Casimir inequalities for a spin-1 Heisenberg strip with three sites, one triangle and one pentagon per cell

Each cell n ∈ ℤ has spins aₙ, bₙ and cₙ of length 1 (ħ = 1), and

H = Σₙ [aₙ·bₙ + aₙ·aₙ₊₁ + aₙ·bₙ₊₁ + bₙ·cₙ + cₙ·aₙ₊₂].

Bound the ground-state energy per cell, e, in exact rationals by adding angular momenta.

Bounds are rounded outwards (lower ones down, upper ones up). The gap and percentages come from the printed bounds.

Averaged over n, let x = ⟨aₙ·bₙ⟩, y = ⟨aₙ·aₙ₊₁⟩, z = ⟨aₙ·bₙ₊₁⟩, u = ⟨bₙ·cₙ⟩ and v = ⟨cₙ·aₙ₊₂⟩, so that e = x + y + z + u + v. A block here is two groups of spins, with one coupling inside each and one between them. The pairs in a group of total length A add up to [A(A + 1) − Σs(s + 1)]/2, and groups of lengths A ≥ B have a scalar product in [−B(A + 1), AB]. A block's lowest level is a linear inequality on the means, and a linear program combines these.

Single bonds give x ≥ −2, y ≥ −2, z ≥ −2, u ≥ −2 and v ≥ −2, so e ≥ −2 − 2 − 2 − 2 − 2 = −10.

Blocks of three spins:
- (a₁ + a₂ + b₂)² ≥ 0 puts its three pairs' sum at or above (0 − 3×2)/2, so x + y + z ≥ −3 (the last optimum had −6).
- c₁·(b₁ + a₃) ≥ −1×(2 + 1), so u + v ≥ −3 (was −4).
Then e = (x + y + z) + (u + v) ≥ −3 − 3 = −6. An optimal point is x = −1, y = −1, z = −1, u = −1, v = −2. Such blocks of four, five or six gain nothing in x, y, z, u and v alone.

Bring in the uncoupled p = ⟨cₙ·aₙ₊₁⟩, q = ⟨aₙ·cₙ⟩, r = ⟨aₙ·cₙ₊₁⟩ and t = ⟨cₙ·bₙ₊₂⟩, which must cancel in the end:
- With a₁ + a₂ + c₂ of length 0, 1, 2 or 3, 2 b₂·(a₁ + a₂ + c₂) + a₁·a₂ + a₁·c₂ + a₂·c₂ is at least 0 − 3 = −3, −4 − 2 = −6, −6 + 0 = −6 or −8 + 3 = −5, so 2x + y + 2z + 2u + q + r ≥ −6.
- With c₁ + a₂ + b₃ of length 0, 1, 2 or 3, 2 a₃·(c₁ + a₂ + b₃) + c₁·a₂ + c₁·b₃ + a₂·b₃ is at least 0 − 3 = −3, −4 − 2 = −6, −6 + 0 = −6 or −8 + 3 = −5, so 2x + 2y + z + 2v + p + t ≥ −6.
- With a₁ + a₂ of length 0, 1 or 2, −c₂·(a₁ + a₂) + a₁·a₂ is at least 0 − 2 = −2, −1 − 1 = −2 or −2 + 1 = −1, so y − q − r ≥ −2.
- With a₂ + b₃ of length 0, 1 or 2, −c₁·(a₂ + b₃) + a₂·b₃ is at least 0 − 2 = −2, −1 − 1 = −2 or −2 + 1 = −1, so z − p − t ≥ −2.
Then e = (1/4)(2x + y + 2z + 2u + q + r) + (1/4)(2x + 2y + z + 2v + p + t) + (1/4)(y − q − r) + (1/4)(z − p − t) + (1/2)(u + v) ≥ −3/2 − 3/2 − 1/2 − 1/2 − 3/2 = −11/2 = −5.5. An optimal point is x = 0, y = −1, z = −3/2, u = −3/2, v = −3/2, p = 1/2, q = 0, r = 1, t = 0.

All two-group blocks of up to six among nine consecutive spins (ordered a₁, b₁, c₁, a₂, …), with 24 unknowns, give e ≥ −5.2013 from 22 inequalities, a separate certificate that is not printed. The uncoupled p, q, r and t were picked with hindsight, by trying subsets of the means in this program's certificate.

From above, take products of blocks in which two groups at full length are coupled to their least total spin. The projection theorem gives the moments, and a bond between blocks has their product. Periods of 1, 2 and 3 cells were searched.
- Single spins, repeated every two cells: point a₁, b₁, c₂ up and c₁, a₂, b₂ down. Then x = 1, y = −1, z = −1, u = −1 and v = −1, so e ≤ −3.
- Pairs: nothing lower was found.
- Up to five spins, repeated every two cells: couple a₁ + c₂ (spin 2) with b₂ to total spin 1, pointing up, so that, for example, ⟨a₁·b₂⟩ = −3/2, ⟨aᶻ₁⟩ = 3/4 and ⟨bᶻ₂⟩ = −1/2; likewise a₂ + c₃ with b₃, pointing down. Then x = 3/8, y = −9/16, z = −3/2, u = −3/2 and v = −9/16, so e ≤ −15/4 = −3.75.

Numerically, locally translation-invariant density matrices on 7 spins certify e ≥ −5.074 (0.8 s for the best cluster tried), and a matrix-product state of bond dimension 32 certifies e ≤ −4.444 (3 s). The gap between the rational bounds −5.2013 (from all two-group blocks) and −15/4 is 1.45, about 33% of |e| ≈ 4.444.

The matrix-product state has x = −1.029, y = −0.132, z = −0.613, u = −1.348, v = −1.322, p = −0.070, q = 0.659, r = 0.289 and t = 0.699 (uncertified). Its excess over −11/2, which includes its own error, is the sum of each inequality's slack times its multiplier:

inequality | slack | multiplier | product
2x + y + 2z + 2u + q + r ≥ −6 | 0.836 | 1/4 | 0.209
2x + 2y + z + 2v + p + t ≥ −6 | 1.050 | 1/4 | 0.263
y − q − r ≥ −2 | 0.920 | 1/4 | 0.230
z − p − t ≥ −2 | 0.758 | 1/4 | 0.190
u + v ≥ −3 | 0.330 | 1/2 | 0.165

These products, from the rounded means, add up to 1.057.

With coupling J on the v bonds, e = x + y + z + u + Jv. Leaving out the uncoupled pairs, the inequalities above give:

J | optimal x, y, z, u, v | e ≥
0 to 1 | −1, −1, −1, −2, −1 | −5 − J
1 to 4 | −1, −1, −1, −1, −2 | −4 − 2J